Choosing operators to bound an observable: 6 electrons in 5 orbitals of azetidine with its N–H9 bond stretched to 1.35 Å

Azetidine (C₃H₇N, SMILES C1CNC1, with its heavy atoms numbered from the left), with its N–H9 bond stretched from 1.01 to 1.35 Å. Bond lengths in Å: C2–N 1.47. We keep 6 electrons in 5 localized RHF/cc-pVDZ orbitals, and freeze the other 26. Filled in the mean field: 1 = σ(N–H9), 2 = σ(C2–N), 3 = sp(N). Empty: 4 = σ*(C2–N), 5 = σ*(N–H9).

Let a_p and b_p remove an up and a down electron from orbital p, and E_pq = a_p†a_q + b_p†b_q. Then H = Σ h_pq E_pq + ½ Σ (pq|rs) (E_pq E_rs − δ_qr E_ps) is defined by these rounded integrals, with h_pq = h_qp and (pq|rs) = (qp|rs) = (rs|pq). Any others are set to zero. That can drop small repulsion integrals, apart from their mean field, which we add to h. With that and the rounding, this H is only a model of the active space. Energies are in millihartree.
h11 = −2979, h22 = −3398, h33 = −3166, h44 = −2310, h55 = −2453, h12 = −143, h13 = −140, h14 = 19, h15 = −573, h23 = −184, h24 = 501, h25 = −13, h34 = 24, h35 = −17, h45 = −5
(11|11) = 622, (11|22) = 436, (11|33) = 476, (11|44) = 408, (11|55) = 592, (22|22) = 753, (22|33) = 517, (22|44) = 664, (22|55) = 436, (33|33) = 742, (33|44) = 493, (33|55) = 487, (44|44) = 650, (44|55) = 411, (55|55) = 611
(12|12) = 23, (13|13) = 31, (14|14) = 18, (15|15) = 175, (23|23) = 34, (24|24) = 167, (25|25) = 22, (34|34) = 31, (35|35) = 34, (45|45) = 20
(11|12) = 32, (11|13) = 31, (11|15) = 39, (11|24) = −103, (11|25) = 27, (11|34) = 16, (11|35) = 32, (22|12) = 12, (22|13) = −13, (22|14) = −30, (22|15) = 135, (22|23) = 18, (22|24) = −56, (22|34) = −36, (22|35) = −19, (33|13) = 24, (33|14) = 16, (33|15) = 156, (33|23) = 37, (33|24) = −139, (33|25) = −15, (33|45) = 35, (44|14) = −24, (44|15) = 127, (44|23) = 10, (44|24) = −17, (44|25) = −10, (44|34) = −28, (44|35) = −11, (44|45) = 9, (55|12) = 21, (55|13) = 23, (55|15) = 25, (55|24) = −112, (55|25) = 20, (55|34) = 10, (55|35) = 26
(12|14) = −14, (12|15) = 12, (12|24) = −18, (12|25) = 20, (12|45) = −16, (13|15) = 9, (13|34) = 9, (13|35) = 29, (14|24) = −9, (14|25) = −13, (14|45) = 16, (15|24) = −59, (15|45) = 11, (23|24) = −15, (23|34) = −24, (24|45) = −10, (25|35) = 10, (25|45) = −18, (34|35) = 11

E₀ is the lowest energy of this finite-basis H for 6 electrons with total spin 0. ⟨H⟩ is linear in the moments γ_pq = ⟨E_pq⟩ and Γ(pq|rs) = ⟨E_pq E_rs⟩ − δ_qr γ_ps, the spin-free one- and two-electron reduced density matrices (RDMs). As H is real, we can take the state to be real, with γ_pq = γ_qp and Γ(pq|rs) = Γ(rs|pq) = Γ(qp|sr). Minimizing ⟨H⟩ over all values of the moments that meet a chosen set of necessary conditions is a semidefinite program, and gives a lower bound (the variational 2-RDM method, or bootstrap).

Our operators are the excitations E_pq, the triplet excitations M_pq = √6 b_p†a_q, the singlet pairs S_pq = b_q a_p + b_p a_q, the triplet pairs T_pq = √6 a_q a_p, the hole pairs S† and T†, and c_p = √2 a_p and c†. The square roots only clear fractions. Averaging a state over all directions of its spin leaves γ and Γ unchanged, so we always do so, for trial states too. Then γ and Γ determine the averages of our operators' products. Normal ordering gives
⟨E_pq†E_rs⟩ = δ_pr γ_qs + Γ(qp|rs)
⟨M_pq†M_rs⟩ = 3δ_pr γ_qs − Γ(qp|rs) − 2Γ(qs|rp)
⟨S_pq†S_rs⟩ = Γ(pr|qs) + Γ(ps|qr)
⟨T_pq†T_rs⟩ = Γ(pr|qs) − Γ(ps|qr)
For holes, add 2δ_pq w_rs + 2δ_rs w_pq − δ_ps w_rq − δ_rq w_ps to each Γ(pq|rs), where w = δ − γ.

The N-representability conditions that we impose are:
- Sum rules, two for the number of electrons and one for the total spin: Σ γ_pp = 6, Σ_r Γ(pq|rr) = 5γ_pq and Σ_r Γ(pr|rq) = −γ_pq.
- Box bounds: 0 ≤ γ_pp ≤ 2, 0 ≤ Γ(pp|qq) ≤ 4, and any other γ is within ±1 and Γ within ±2.
- ⟨A†A⟩ ≥ 0 for each single operator A above.
- The square O†O has ⟨O†O⟩ ≥ 0 for every real combination O of the operators in a chosen basis, so that their moment matrix ⟨A†B⟩ is positive semidefinite. It has a block for each type of operator, and the constant 1 counts as type E. Complete blocks give the P (S, T), Q (S†, T†) and G (E, M) conditions.

This H is small enough to diagonalize, so we do that first. To make a trial state, we take the main kets of the exact lowest state, and optimize and round their amplitudes. This trial state, which we don't normalize, gives an upper bound. In its kets, pq creates the singlet pair a_p†b_q† + a_q†b_p†, and pp creates a_p†b_p†.
ψ = 200|11 22 33⟩ − 31|22 33 55⟩ − 17|11 33 44⟩ − 5|11 22 55⟩ − 3|11 22 44⟩ − 3|12 33 45⟩ − 3|13 22 55⟩ + 3|15 24 33⟩ + 3|33 44 55⟩ − 2|11 22 45⟩ − 2|11 23 44⟩ − 2|11 33 55⟩ − 2|12 33 44⟩ − 2|22 33 44⟩ − |12 33 55⟩
Its energy is U ≈ −11478.198, and its correlation energy, counted from its first ket, is 49. The orbitals hold 1.95, 1.98, 2.00, 0.02 and 0.05 electrons. By the gap we mean U minus the lower bound, and by a gain or loss a rise or fall of the lower bound. We also solve with complete blocks beforehand, and use that bound and E₀ to judge our progress and decide when to stop.

We want to bound X = Γ(24|24) in the lowest state with this number and spin. It is twice the amplitude for moving a pair between orbitals 2 and 4, and is −0.169 in ψ. That lowest state has ⟨H⟩ ≤ U, so we add that to the conditions, and find the least and the greatest X that they allow. We start from 47 operators, add 11 by a greedy search for the energy's bound, and drop 13 that add little to it. That gives this basis:
Block E: all but E12, E23, E31, E33, E41, E43, E52 and E54
Block M: M11, M15, M21, M22, M23, M24, M42, M44, M51, M55
Block S: S11, S15, S22, S24, S33, S44, S55
Block S†: S11†, S15†, S22†, S24†, S33†, S44†, S55†
Block c†: c1†, c2†, c3†

We first find the interval that complete blocks allow, so that we can stop if ours gets nearly as narrow. At each step we look for single operators or groups of up to three that would rule out the solution at either end, and shortlist them by cheap estimates that use ψ. We try each candidate by solving for both ends again, and keep the one that narrows the interval most per operator. Those that we show or work through are picked afterwards: the winner, the best for each end and for the energy, and a sample that favours the better ones. We give each with the lowest eigenvalue that its block would have at each end's solution, and with what it would gain for the energy's own lower bound. The ends are rounded outwards, and their rises and falls follow from the rounded ends. Choices are made before rounding, and ties or very near ties are broken arbitrarily. Gains, losses and computed bounds follow from the rounded gaps, so a very small gain or loss shows as zero. Moments, matrix entries, weights and other diagnostics are each rounded from unrounded values, so they can disagree in the last digits, or show as zero when small. Numbers are computed in floating point unless they are called proved. Proved bounds are also rounded outwards, and the proof rounds U up. By the minimizer we mean the optimal moments, taken near their analytic centre if they aren't unique.

Step 1. Now −0.484 ≤ X ≤ 0.094, and the gap is 32.3. We try 24 candidates, and show 6.
The solution with the greatest X has Γ(13|15) = −0.35 (0.00 in ψ; coefficient 18 in ⟨H⟩, counting every term with this moment), γ11 = 1.91, γ55 = 0.13, Γ(13|31) = −1.87 and Γ(15|51) = −0.04. For O = E31 + 0.9 E15,
⟨O†O⟩ = [γ11 + Γ(13|31)] + 0.81[γ55 + Γ(15|51)] + 1.8Γ(13|15) = 0.04 + 0.07 − 0.63 = −0.52, against 0.045 in ψ.
add | eigenvalue at the least X | at the greatest | rise of the least X | fall of the greatest | gain for the energy
E31 | −0.48 | −0.35 | 0.045 | 0.062 | 9.6
E54 | −0.46 | −0.43 | 0.054 | 0.050 | 9.0
M25 | −0.90 | −0.39 | 0.035 | 0.018 | 4.0
M31 | −1.1 | −1.0 | 0.019 | 0.024 | 4.2
M32 | −0.57 | −0.029 | 0.019 | 0.003 | 1.4
S14 | −0.54 | −0.75 | 0.019 | 0.033 | 5.6
We keep E31, which moves an electron from σ(N–H9) to sp(N).

Step 2. Now −0.439 ≤ X ≤ 0.032, and the gap is 22.74. We try 20 candidates, and show 8.
The solution with the least X has γ25 = −0.13 (0.00 in ψ; coefficient −26 in ⟨H⟩), Γ(12|51) = −0.09 (0.00 in ψ; coefficient 24 in ⟨H⟩), γ22 = 1.90 (1.98 in ψ), γ55 = 0.15, Γ(12|21) = −1.84 and Γ(15|51) = −0.07. For O = E12 + 0.9 E15,
⟨O†O⟩ = [γ22 + Γ(12|21)] + 0.81[γ55 + Γ(15|51)] + 1.8[γ25 + Γ(12|51)] = 0.06 + 0.06 − 0.40 = −0.28, against 0.093 in ψ.
add | at the least | at the greatest | rise | fall | energy
E12 | −0.26 | −0.13 | 0.054 | 0.041 | 6.87
M12 | −0.31 | −0.19 | 0.018 | 0.008 | 1.81
M25 | −0.74 | −0.36 | 0.030 | 0.017 | 3.18
M52 | −0.14 | −0.021 | 0.014 | 0.002 | 0.64
M54 | −0.90 | −0.78 | 0.035 | 0.029 | 5.25
S23 | −0.095 | −0.064 | 0.008 | 0.006 | 1.13
S14† | −0.25 | −0.19 | 0.017 | 0.024 | 3.55
S45† | −0.20 | −0.075 | 0.021 | 0.008 | 1.63
We keep E12, which moves an electron from σ(C2–N) to σ(N–H9).

Step 3. Now −0.385 ≤ X ≤ −0.009, and the gap is 15.87. We try 24 candidates, and show 7.
The solution with the least X has Γ(15|45) = −0.21 (0.00 in ψ; coefficient 22 in ⟨H⟩), γ44 = 0.08, γ55 = 0.12, Γ(15|51) = −0.04 and Γ(45|54) = −0.04. For O = E54 + 0.9 E15,
⟨O†O⟩ = [γ44 + Γ(45|54)] + 0.81[γ55 + Γ(15|51)] + 1.8Γ(15|45) = 0.04 + 0.06 − 0.38 = −0.28, against 0.061 in ψ.
add | at the least | at the greatest | rise | fall | energy
E54 | −0.19 | −0.19 | 0.032 | 0.026 | 3.92
S23 | −0.078 | −0.051 | 0.007 | 0.004 | 1.21
S45 | −0.16 | −0.12 | 0.011 | 0.014 | 1.97
S14† | −0.11 | −0.10 | 0.009 | 0.012 | 1.85
T15†, T24†, T25† | −0.042 | −0.019 | 0.009 | 0.003 | 1.00
T15†, T24†, T35† | −0.042 | −0.024 | 0.007 | 0.004 | 1.11
T25†, T35† | −0.024 | −0.015 | 0.002 | 0.001 | 0.26
We keep E54, which moves an electron from σ*(C2–N) to σ*(N–H9).

Step 4. Now −0.353 ≤ X ≤ −0.035, and the gap is 11.95. We try 27 candidates, and show 6.
The solution with the greatest X has Γ(25|35) = −0.14 (0.00 in ψ; coefficient 20 in ⟨H⟩). For A = S23†, B = S11† and C = S55†,
⟨A†A⟩ = 2 − γ22 − γ33 + Γ(22|33) + Γ(23|32) = 0.00
⟨A†B⟩ = 2Γ(12|13) = −0.014, ⟨B†B⟩ = 4 − 4γ11 + 2Γ(11|11) = 0.10
⟨A†C⟩ = 2Γ(25|35) = −0.28, ⟨B†C⟩ = 2Γ(15|15) = −0.62, ⟨C†C⟩ = 4 − 4γ55 + 2Γ(55|55) = 3.84
So O = A + 0.8B + 0.2C has ⟨O†O⟩ = −0.12, against 0.023 in ψ.
add | at the least | at the greatest | rise | fall | energy
M14 | −0.076 | −0.021 | 0.004 | 0.001 | 0.60
M34 | −0.046 | −0.029 | 0.002 | 0.002 | 0.31
S12, S45 | −0.11 | −0.064 | 0.010 | 0.013 | 1.69
S13† | −0.031 | −0.026 | 0.003 | 0.002 | 0.41
S23† | −0.12 | −0.082 | 0.024 | 0.023 | 3.34
T15†, T24†, T25† | −0.049 | −0.0085 | 0.010 | 0.003 | 0.67
We keep S23†, which puts a singlet pair into σ(C2–N) and sp(N).

Step 5. Now −0.329 ≤ X ≤ −0.058, and the gap is 8.61. We try 28 candidates, and show 10.
The solution with the greatest X has γ33 = 1.988 (1.997 in ψ) and Γ(12|31) = 0.0017 (−0.0016 in ψ; coefficient 0 in ⟨H⟩). For A = M23, B = M32 and C = M11,
⟨A†A⟩ = 3γ33 − 2Γ(22|33) − Γ(23|32) = 0.014
⟨A†B⟩ = −3Γ(23|23) = −0.018, ⟨B†B⟩ = 3γ22 − 2Γ(22|33) − Γ(23|32) = 0.025
⟨A†C⟩ = −Γ(11|23) − 2Γ(12|31) = −0.008, ⟨B†C⟩ = −Γ(11|23) − 2Γ(12|31) = −0.008, ⟨C†C⟩ = 3γ11 − 3Γ(11|11) = 0.013
So O = A + 0.8B + 0.7C has ⟨O†O⟩ = −0.013, against 0.047 in ψ.
add | at the least | at the greatest | rise | fall | energy
E43 | −0.019 | −0.016 | 0.012 | 0.011 | 1.27
M31 | −0.025 | −0.016 | 0.003 | 0.002 | 0.26
M32 | −0.034 | −0.012 | 0.003 | 0.001 | 0.23
M34, M35, M43 | −0.13 | −0.068 | 0.008 | 0.009 | 0.82
M54 | −0.040 | −0.013 | 0.003 | 0.001 | 0.15
S12 | −0.035 | −0.013 | 0.007 | 0.004 | 0.77
S12† | −0.072 | −0.013 | 0.011 | 0.002 | 0.88
S14† | −0.020 | −0.0078 | 0.003 | 0.001 | 0.26
S25† | −0.063 | −0.031 | 0.004 | 0.000 | 0.26
S45† | −0.071 | −0.045 | 0.015 | 0.011 | 1.53
We keep S45†, which puts a singlet pair into σ*(C2–N) and σ*(N–H9).

Step 6. Now −0.314 ≤ X ≤ −0.069, and the gap is 7.08. We try 27 candidates, and show 8.
The solution with the least X has Γ(24|24) = −0.31 (−0.17 in ψ; coefficient 167 in ⟨H⟩) and Γ(14|24) = 0.13 (0.02 in ψ; coefficient −18 in ⟨H⟩). For A = S12†, B = S22† and C = S44†,
⟨A†A⟩ = 2 − γ11 − γ22 + Γ(11|22) + Γ(12|21) = 0.01
⟨A†B⟩ = −2γ12 + 2Γ(12|22) = 0.011, ⟨B†B⟩ = 4 − 4γ22 + 2Γ(22|22) = 0.10
⟨A†C⟩ = 2Γ(14|24) = 0.26, ⟨B†C⟩ = 2Γ(24|24) = −0.63, ⟨C†C⟩ = 4 − 4γ44 + 2Γ(44|44) = 3.88
So O = A − 0.9B − 0.2C has ⟨O†O⟩ = −0.10, against 0.056 in ψ.
add | at the least | at the greatest | rise | fall | energy
E43 | −0.012 | −0.0092 | 0.007 | 0.006 | 0.65
M35 | −0.091 | −0.050 | 0.005 | 0.003 | 0.45
M43 | −0.0048 | −0.0025 | 0.002 | 0.000 | 0.11
M54 | −0.029 | −0.011 | 0.002 | 0.000 | 0.11
S12, S35, S45 | −0.066 | −0.026 | 0.010 | 0.005 | 0.86
S12† | −0.077 | −0.029 | 0.011 | 0.007 | 1.13
T12†, T15†, T24† | −0.022 | −0.0078 | 0.005 | 0.003 | 0.51
T15†, T23†, T24† | −0.013 | −0.0090 | 0.001 | 0.002 | 0.21
We keep S12†, which puts a singlet pair into σ(N–H9) and σ(C2–N).

Step 7. Now −0.303 ≤ X ≤ −0.076, and the gap is 5.95. We try 25 candidates, and show 5.
The solution with the greatest X has γ22 = 1.992 (1.982 in ψ) and Γ(13|43) = −0.009 (0.000 in ψ; coefficient 18 in ⟨H⟩). For A = S22†, B = S33† and C = S14†,
⟨A†A⟩ = 4 − 4γ22 + 2Γ(22|22) = 0.009
⟨A†B⟩ = 2Γ(23|23) = 0.0098, ⟨B†B⟩ = 4 − 4γ33 + 2Γ(33|33) = 0.017
⟨A†C⟩ = 2Γ(12|42) = 0.009, ⟨B†C⟩ = 2Γ(13|43) = −0.019, ⟨C†C⟩ = 2 − γ11 − γ44 + Γ(11|44) + Γ(14|41) = 0.045
So O = A − 0.9B − 0.5C has ⟨O†O⟩ = −0.010, against 0.034 in ψ.
add | at the least | at the greatest | rise | fall | energy
E43 | −0.012 | −0.0069 | 0.009 | 0.005 | 0.63
M32 | −0.018 | −0.0038 | 0.002 | 0.000 | 0.08
S12, S23, S45 | −0.026 | −0.013 | 0.006 | 0.004 | 0.43
S14† | −0.012 | −0.010 | 0.002 | 0.002 | 0.19
T15†, T24†, T25† | −0.022 | −0.0055 | 0.006 | 0.002 | 0.29
We keep E43, which moves an electron from sp(N) to σ*(C2–N).

Step 8. Now −0.294 ≤ X ≤ −0.081, and the gap is 5.32. We try 24 candidates, and show 9.
The solution with the least X has γ44 = 0.050 (0.019 in ψ) and γ55 = 0.066 (0.052 in ψ). For A = T15† and B = T24†,
⟨A†A⟩ = 6 − 3γ11 − 3γ55 + Γ(11|55) − Γ(15|51) = 0
⟨A†B⟩ = Γ(12|54) − Γ(14|52) = 0.017, ⟨B†B⟩ = 6 − 3γ22 − 3γ44 + Γ(22|44) − Γ(24|42) = 0
So O = A − B has ⟨O†O⟩ = −0.034, against 0.0010 in ψ.
add | at the least | at the greatest | rise | fall | energy
E41 | −0.0027 | −0.0020 | 0.004 | 0.003 | 0.28
E23 | −0.0046 | −0.036 | 0.003 | 0.004 | 0.22
M35 | −0.050 | −0.10 | 0.004 | 0.003 | 0.34
M52 | −0.0044 | −0.0013 | 0.001 | 0.000 | 0.08
S12 | −0.0037 | −0.0045 | 0.001 | 0.002 | 0.14
S12, S25, S45 | −0.015 | −0.012 | 0.002 | 0.003 | 0.20
S14 | −0.0031 | −0.0052 | 0.001 | 0.001 | 0.07
S14† | −0.0073 | −0.0063 | 0.001 | 0.002 | 0.13
T15†, T24† | −0.017 | −0.0043 | 0.002 | 0.002 | 0.16
We keep E41, which moves an electron from σ(N–H9) to σ*(C2–N).

Step 9. Now −0.290 ≤ X ≤ −0.084, and the gap is 5.04. We try 27 candidates, and show 9.
The solution with the least X has Γ(13|55) = 0.029 (0.010 in ψ; coefficient 46 in ⟨H⟩) and Γ(11|55) = 0.019 (0.007 in ψ). For A = M15, B = M35 and C = M51,
⟨A†A⟩ = 3γ55 − 2Γ(11|55) − Γ(15|51) = 0.167
⟨A†B⟩ = −2Γ(13|55) − Γ(15|53) = −0.053, ⟨B†B⟩ = 3γ55 − 2Γ(33|55) − Γ(35|53) = 0.025
⟨A†C⟩ = −3Γ(15|15) = 0.97, ⟨B†C⟩ = −3Γ(15|35) = −0.05, ⟨C†C⟩ = 3γ11 − 2Γ(11|55) − Γ(15|51) = 5.80
So O = A + 0.8B − 0.16C has ⟨O†O⟩ = −0.051, against 0.0038 in ψ.
add | at the least | at the greatest | rise | fall | energy
E23 | −0.0036 | −0.033 | 0.003 | 0.004 | 0.24
E52 | −0.0047 | −0.0027 | 0.003 | 0.003 | 0.26
M13 | −0.0040 | −0.0033 | 0.000 | 0.001 | 0.05
M31, M33 | −0.015 | −0.015 | 0.001 | 0.002 | 0.12
M32 | −0.015 | −0.0049 | 0.001 | 0.000 | 0.05
M35 | −0.052 | −0.093 | 0.005 | 0.003 | 0.39
S12, S25, S45 | −0.021 | −0.010 | 0.001 | 0.002 | 0.12
S45 | −0.017 | −0.0042 | 0.000 | 0.000 | 0.04
S13† | −0.022 | −0.018 | 0.002 | 0.002 | 0.20
We keep M35, which moves an electron from σ*(N–H9) to sp(N) and flips its spin.

Step 10. Now −0.285 ≤ X ≤ −0.087, and the gap is 4.65. We try 25 candidates, and show 9.
The solution with the greatest X has γ44 = 0.010 (0.019 in ψ) and Γ(11|44) = 0.012 (0.033 in ψ). For A = M11, B = M44 and C = M14,
⟨A†A⟩ = 3γ11 − 3Γ(11|11) = 0.0102
⟨A†B⟩ = −Γ(11|44) − 2Γ(14|41) = 0.00696, ⟨B†B⟩ = 3γ44 − 3Γ(44|44) = 0.0108
⟨A†C⟩ = 3γ14 − 3Γ(11|14) = 0.0065, ⟨B†C⟩ = −3Γ(14|44) = −0.0056, ⟨C†C⟩ = 3γ44 − 2Γ(11|44) − Γ(14|41) = 0.0172
So O = A − 0.9B − 0.7C has ⟨O†O⟩ = −0.0013, against 0.016 in ψ.
add | at the least | at the greatest | rise | fall | energy
E23 | −0.0041 | −0.010 | 0.004 | 0.003 | 0.28
M14 | −0.0044 | −0.0045 | 0.000 | 0.000 | 0.07
M34, M43, M53 | −0.013 | −0.019 | 0.002 | 0.001 | 0.17
M54 | −0.0021 | −0.0078 | 0.000 | 0.000 | 0.02
S45 | −0.0035 | −0.0032 | 0.000 | 0.000 | 0.00
S13†, S14†, S34† | −0.015 | −0.011 | 0.005 | 0.004 | 0.42
S14† | −0.0090 | −0.0059 | 0.001 | 0.001 | 0.17
S25† | −0.0059 | −0.0045 | 0.001 | 0.000 | 0.06
S35† | −0.0046 | −0.0056 | 0.001 | 0.001 | 0.09
We keep E23, which moves an electron from sp(N) to σ(C2–N).

Step 11. Now −0.281 ≤ X ≤ −0.090, and the gap is 4.37. We try 27 candidates, and show 7.
The solution with the greatest X has Γ(25|52) = −0.056 (−0.051 in ψ; coefficient 22 in ⟨H⟩) and Γ(25|25) = −0.051 (−0.020 in ψ; coefficient 22 in ⟨H⟩). For A = E25, B = E52 and C = E53,
⟨A†A⟩ = γ55 + Γ(25|52) = 0.00113
⟨A†B⟩ = Γ(25|25) = −0.0509, ⟨B†B⟩ = γ22 + Γ(25|52) = 1.94
⟨A†C⟩ = Γ(25|35) = −0.019, ⟨B†C⟩ = γ23 + Γ(25|53) = 0.00, ⟨C†C⟩ = γ33 + Γ(35|53) = 1.94
So O = A + 0.03B + 0.01C has ⟨O†O⟩ = −0.00036, against 0.0014 in ψ.
add | at the least | at the greatest | rise | fall | energy
E52 | −0.0030 | −0.0020 | 0.004 | 0.003 | 0.23
M12 | −0.0017 | −0.0018 | 0.001 | 0.001 | 0.02
M31 | −0.0054 | −0.010 | 0.001 | 0.001 | 0.07
M32 | −0.011 | −0.0043 | 0.001 | 0.000 | 0.05
M43 | −0.0022 | −0.00065 | 0.001 | 0.000 | 0.05
T14†, T15†, T24† | −0.019 | −0.0058 | 0.005 | 0.006 | 0.41
T24†, T45† | −0.0027 | −0.00018 | 0.001 | 0.000 | 0.03
We keep E52, which moves an electron from σ(C2–N) to σ*(N–H9).

Step 12. Now −0.277 ≤ X ≤ −0.093, and the gap is 4.14. We try 25 candidates, and show 10.
The solution with the least X has γ44 = 0.045 (0.019 in ψ) and γ55 = 0.061 (0.052 in ψ). For A = T15† and B = T24†,
⟨A†A⟩ = 6 − 3γ11 − 3γ55 + Γ(11|55) − Γ(15|51) = 0
⟨A†B⟩ = Γ(12|54) − Γ(14|52) = 0.019, ⟨B†B⟩ = 6 − 3γ22 − 3γ44 + Γ(22|44) − Γ(24|42) = 0
So O = A − B has ⟨O†O⟩ = −0.038, against 0.0010 in ψ.
add | at the least | at the greatest | rise | fall | energy
M31 | −0.0053 | −0.0088 | 0.000 | 0.001 | 0.07
M32 | −0.0090 | −0.0022 | 0.000 | 0.000 | 0.04
M53 | −0.0018 | −0.0017 | 0.000 | 0.000 | 0.06
S12, S45 | −0.013 | −0.0082 | 0.001 | 0.001 | 0.10
S13 | −0.0025 | −0.0031 | 0.000 | 0.000 | 0.01
S14 | −0.0020 | −0.0036 | 0.000 | 0.000 | 0.08
S13† | −0.012 | −0.0068 | 0.001 | 0.000 | 0.10
T15, T24 | −0.0074 | 0.0037 | 0.000 | 0.000 | 0.00
T14†, T15†, T24† | −0.019 | −0.0053 | 0.004 | 0.005 | 0.42
T15†, T24† | −0.019 | −0.0045 | 0.004 | 0.003 | 0.34
We keep T15† and T24†.

Step 13. Now −0.273 ≤ X ≤ −0.096, and the gap is 3.80. We try 25 candidates, and show 10.
The solution with the greatest X has γ55 = 0.058 (0.052 in ψ) and γ22 = 1.992 (1.982 in ψ). For A = T15†, B = T25† and C = T14†,
⟨A†A⟩ = 6 − 3γ11 − 3γ55 + Γ(11|55) − Γ(15|51) = 0.0007
⟨A†B⟩ = −3γ12 + Γ(12|55) − Γ(15|52) = −0.0024, ⟨B†B⟩ = 6 − 3γ22 − 3γ55 + Γ(22|55) − Γ(25|52) = 0.016
⟨A†C⟩ = −3γ45 + Γ(11|45) − Γ(14|51) = 0.011, ⟨B†C⟩ = Γ(12|45) − Γ(15|42) = 0.037, ⟨C†C⟩ = 6 − 3γ11 − 3γ44 + Γ(11|44) − Γ(14|41) = 0.15
So O = A + 0.5B − 0.2C has ⟨O†O⟩ = −0.0035, against 0.0074 in ψ.
add | at the least | at the greatest | rise | fall | energy
M25 | −0.032 | −0.0058 | 0.002 | 0.001 | 0.15
M54 | −0.012 | −0.0084 | 0.002 | 0.001 | 0.09
S12, S13, S45 | −0.024 | −0.013 | 0.002 | 0.002 | 0.14
S13 | −0.0014 | −0.0026 | 0.000 | 0.000 | 0.02
S23 | −0.0012 | −0.00053 | 0.001 | 0.000 | 0.02
S25† | −0.011 | −0.0030 | 0.002 | 0.000 | 0.11
T12†, T35† | −0.0056 | −0.0022 | 0.001 | 0.000 | 0.08
T14† | −0.00043 | −0.0018 | 0.000 | 0.002 | 0.08
T14†, T25† | −0.0035 | −0.0048 | 0.003 | 0.005 | 0.31
T14†, T25†, T35† | −0.0042 | −0.0066 | 0.003 | 0.005 | 0.33
We keep T14† and T25†.

We have added 15 operators. We stop here to keep the program small. A greedy search for the energy's bound, in which we allow larger groups, would have added E12, E23, E31, E41, E43, E52, E54, M25, M35, S12†, S14†, S23†, S45†, T15† and T24† instead.
basis | least X | greatest X | energy's gap
chosen for X | −0.270 | −0.101 | 3.49
chosen for the energy | −0.269 | −0.098 | 3.54
complete | −0.249 | −0.113 | 2.300

For a proof, we bound H + fX from below with our basis, where 1/|f| is about the multiplier of the energy condition at each end. The certificates, rounded to rational numbers and verified in exact arithmetic, prove that in every state with this number and spin:
⟨H⟩ + 84X ≥ −11500.84, so ⟨H⟩ ≤ −11478.19 gives X ≥ −0.270.
⟨H⟩ − 81X ≥ −11469.99, so ⟨H⟩ ≤ −11478.19 gives X ≤ −0.101.
So we have proved −0.270 ≤ X ≤ −0.101 in the lowest state of this H with this number and spin. The exact state from our earlier diagonalization has X ≈ −0.174.